The best order of 5 unequal ions on a ring

5 classical particles move on a circle of radius 1: 1 of kind A (charge q = 1), 2 of kind B (charge q = 2), 1 of kind C (charge q = 3) and 1 of kind D (charge q = 4). A pair at chord distance r adds qq′/r. Find the order in the ground state, and enclose its energy E₀.

Bounds, including the cost of other orders, are rounded outwards (lower ones down, upper ones up), and the closest rival's energy down and its slack up. Percentages come from the printed bounds.

Clusters first. Each pair is best off diametrically opposite, which gives AB 2 × 1, AC 1 × 1.5, AD 1 × 2, BB 1 × 2, BC 2 × 3, BD 2 × 4, CD 1 × 6. So E₀ ≥ 27.5. The sum of a triple's three such pair energies has the minimum (certified as below) ABB 4.569 (×1), ABC 6.228 (×2), ABD 7.859 (×2), ACD 10.611 (×1), BBC 9.206 (×1), BBD 11.437 (×1), BCD 14.893 (×2). Each pair lies in 3 triples, and dividing the total by 3 gives E₀ ≥ 31.26. The 5 clusters of 4, divided by 3, give 34.24.

In a fixed cyclic order a pair's angle θ stays between 0 and 2π, and with r = 2 sin(θ/2) its energy has a second derivative of at least (1/8)qq′. Under shifts δ with Σqδ = 0, the pairs' Taylor terms ½ × (1/8)qq′(δ − δ′)² add up to (3/4)Σqδ², as Σq = 12. So trial angles with net torques G (per radian) bound their whole order by E ≥ E_trial − Σ (1/3)G²/q. Take ACBBD at 0, 63, 139, 205, 289 degrees. For each later particle, a row gives the distance, the pair energy and the torque on that particle, each calculated from the angles.
A₁ | 1.045, 2.87082, 2.342 | 1.873, 1.06761, 0.2 | 1.953, 1.02428, −0.114 | 1.161, 3.4441, −2.414
C₂ | 1.231, 4.87281, 3.118 | 1.891, 3.17286, 0.546 | 1.841, 6.51816, −1.383
B₃ | 1.089, 3.67216, 2.827 | 1.932, 4.1411, 0.555
B₄ | 1.338, 5.97791, 3.32
particle | G | slack
A₁ | −0.014 | 6.5×10⁻⁵
C₂ | 0.061 | 0.00041
B₃ | −0.064 | 0.00068
B₄ | −0.061 | 0.00062
D₅ | 0.078 | 0.00051
The rows' pair energies sum to 8.40681 + 14.56383 + 7.81326 + 5.97791. The minimum for ACBBD is therefore in [36.7595, 36.7619].

trial for ACBBD | lower | upper | gap/E₀
equal spacing | 35.6 | 37.1 | 4.1%
equilibrium rounded to 5° | 36.737 | 36.767 | 0.082%
equilibrium rounded to 1° | 36.7595 | 36.7619 | 0.0065%
equilibrium rounded to 0.1° | 36.761191 | 36.761210 | 5.2×10⁻⁵%
Measured from the final upper bound, the cluster bounds leave 25%, 15% and 6.9%.

The closest rival, ABCBD, taken at 0, 53, 129, 205, 290, has the torques −0.04, 0.108, −0.113, 0.031, 0.014, so it can't go below its energy less its slack, 36.7768 − 0.0041 = 36.7727. Certifying all 6 orders (up to rotation and reflection) at their equilibria, in interval arithmetic, took under 0.01 s.
rank | order | spacings, each to the nearest degree | E, at least
1 | ACBBD | 63, 75, 66, 85, 71 | 36.761206
2 | ABCBD | 53, 75, 76, 85, 70 | 36.7761
3 | ABDBC | 53, 84, 85, 76, 62 | 36.7951
4 | ABBCD | 53, 65, 76, 96, 70 | 36.8186
5 | ABBDC | 52, 65, 85, 96, 62 | 36.8385
6 | ABCDB | 52, 75, 96, 84, 52 | 36.8600
The first equilibrium's energy is at most 36.761207. So 36.761206 ≤ E₀ ≤ 36.761207, and the ground state is ACBBD. Any inequivalent order costs at least 0.014 more, about 0.038% of E₀.